The magnetization curve of the spin-½ Heisenberg comb on a J₁–J₂ backbone

Each cell n ∈ ℤ has spins aₙ and bₙ of length ½ (ħ = 1), and

H = H₀ − h Sᶻ_total, with H₀ = Σₙ [aₙ·aₙ₊₁ + aₙ·bₙ + aₙ·aₙ₊₂].

Bound M, the ground state's Sᶻ per cell, for h ≥ 0.

Bounds on energies, M and h are rounded outwards (lower ones down, upper ones up). Widths come from the printed bounds.

Let e(h) be the ground-state energy per cell. At h = 3.6, the translates of

K = 0.5 a₁·a₂ + 0.5 a₂·a₃ + 0.5 a₁·b₁ + 0.5 a₂·b₂ + a₁·a₃ − 1.5 aᶻ₁ − 0.9 aᶻ₂ − 1.2 aᶻ₃ − 1.8 bᶻ₁ − 1.8 bᶻ₂

add up to H. The lowest sectors of K begin at −0.628 for total Sᶻ = −½ (10 states), −2.319 for ½ (10), −2.895 for 3/2 (5) and −2.85 for 5/2 (1). So e(3.6) ≥ −2.895.

Below, L ≤ e comes in the same way from clusters of up to nine spins, with the best added operator that cancels between translates. These are separate certificates, which are not printed, and L(3.6) = −2.871 improves on the bound from K. A matrix-product state with ⟨H₀⟩ ≤ ε and magnetization m (both rounded safely) gives e ≤ U = ε − hm, rounded up. Reversing all spins shows that M ≥ 0 for h > 0. A ground state at h is a trial state at h′, so (h′ − h)M ≤ U(h) − L(h′), and the best h′ on each side gives the last column. A cluster certificate proves M = 1 for h > 3.704.

h | ε | m | U | L | proved M
0 | −0.9033 | 0 | −0.9033 | −0.933 | within ±0.090
0.3 | −0.9033 | 0 | −0.9033 | −0.933 | 0 to 0.18
0.6 | −0.7735 | 0.2431 | −0.9193 | −0.957 | 0 to 0.53
0.9 | −0.6213 | 0.4523 | −1.0283 | −1.085 | 0.23 to 0.60
1.2 | −0.5775 | 0.5 | −1.1775 | −1.233 | 0.36 to 0.65
1.5 | −0.4923 | 0.5599 | −1.3321 | −1.393 | 0.41 to 0.69
1.8 | −0.4105 | 0.6097 | −1.5079 | −1.568 | 0.46 to 0.73
2.1 | −0.2977 | 0.6666 | −1.6975 | −1.757 | 0.51 to 0.77
2.4 | −0.2977 | 0.6666 | −1.8975 | −1.955 | 0.56 to 0.82
2.7 | −0.0861 | 0.75 | −2.1111 | −2.156 | 0.60 to 0.85
3 | 0.0474 | 0.796 | −2.3406 | −2.392 | 0.64 to 0.89
3.3 | 0.2355 | 0.8558 | −2.5886 | −2.632 | 0.72 to 0.94
3.6 | 0.4823 | 0.927 | −2.8549 | −2.871 | 0.77 to 0.99
3.9 | 0.75 | 1 | −3.15 | −3.15 | 1

The trial states stay at m ≈ 0 from h = 0 to 0.3, but with U − L up to 0.0297 there, M is held only loosely. The trial state at h = 0 has, averaged over n, ⟨aₙ·aₙ₊₁⟩ = −0.099, ⟨aₙ·bₙ⟩ = −0.633 and ⟨aₙ·aₙ₊₂⟩ = −0.171.

The trial states stay at m ≈ 2/3 (2/3 of saturation) from h = 2.1 to 2.4, but with U − L up to 0.0595 there, M is held only loosely. The trial state at h = 2.1 has, averaged over n, ⟨aᶻₙ⟩ = 0.182, ⟨bᶻₙ⟩ = 0.485, ⟨aₙ·aₙ₊₁⟩ = −0.066, ⟨aₙ·bₙ⟩ = 0.015 and ⟨aₙ·aₙ₊₂⟩ = −0.247.

At h = 2.4, the rows 1.5 and 3.6 give (−1.393 + 1.8975)/0.9 ≤ M ≤ (−1.8975 + 2.871)/1.2. That interval depends on the cluster (a run of sites in the order a₁, b₁, a₂, …) as follows. The row a₁…a₃ beats the −2.895 of K on the same cluster, because K has only simple weights and no other added operator.

best of up to three clusters of each length, by the sum of both L | L(1.5) | L(3.6) | M(2.4) | width, as a part of saturation | time
a₁…a₃ | −1.581 | −2.885 | 0.35 to 0.83 | 48% | 0.07 s
a₁…b₃ | −1.559 | −2.885 | 0.37 to 0.83 | 46% | 0.09 s
a₁…a₄ | −1.559 | −2.876 | 0.37 to 0.82 | 45% | 0.1 s
a₁…b₄ | −1.559 | −2.876 | 0.37 to 0.82 | 45% | 0.3 s
first table (up to 9 spins) | −1.393 | −2.871 | 0.56 to 0.82 | 26% | 4 s

The rounded table can't prove an exactly flat plateau, but it limits how wide one can be. A state of magnetization M has ⟨H₀⟩ ≥ L + hM for every row of the first table. To be a ground state it must lie at or below every trial energy, which is possible only between the fields listed here for chosen values of M.

M | ⟨H₀⟩ ≥ | lowest h | highest h
0 | −0.933 | 0 | (−0.7735 + 0.933)/0.2431 ≤ 0.66
1/2 | −0.633 | (−0.633 + 0.7735)/(0.5 − 0.2431) ≥ 0.54 | (−0.2977 + 0.633)/(0.6666 − 0.5) ≤ 2.02
2/3 | −0.355 | (−0.355 + 0.5775)/(2/3 − 0.5) ≥ 1.33 | (0.0474 + 0.355)/(0.796 − 2/3) ≤ 3.12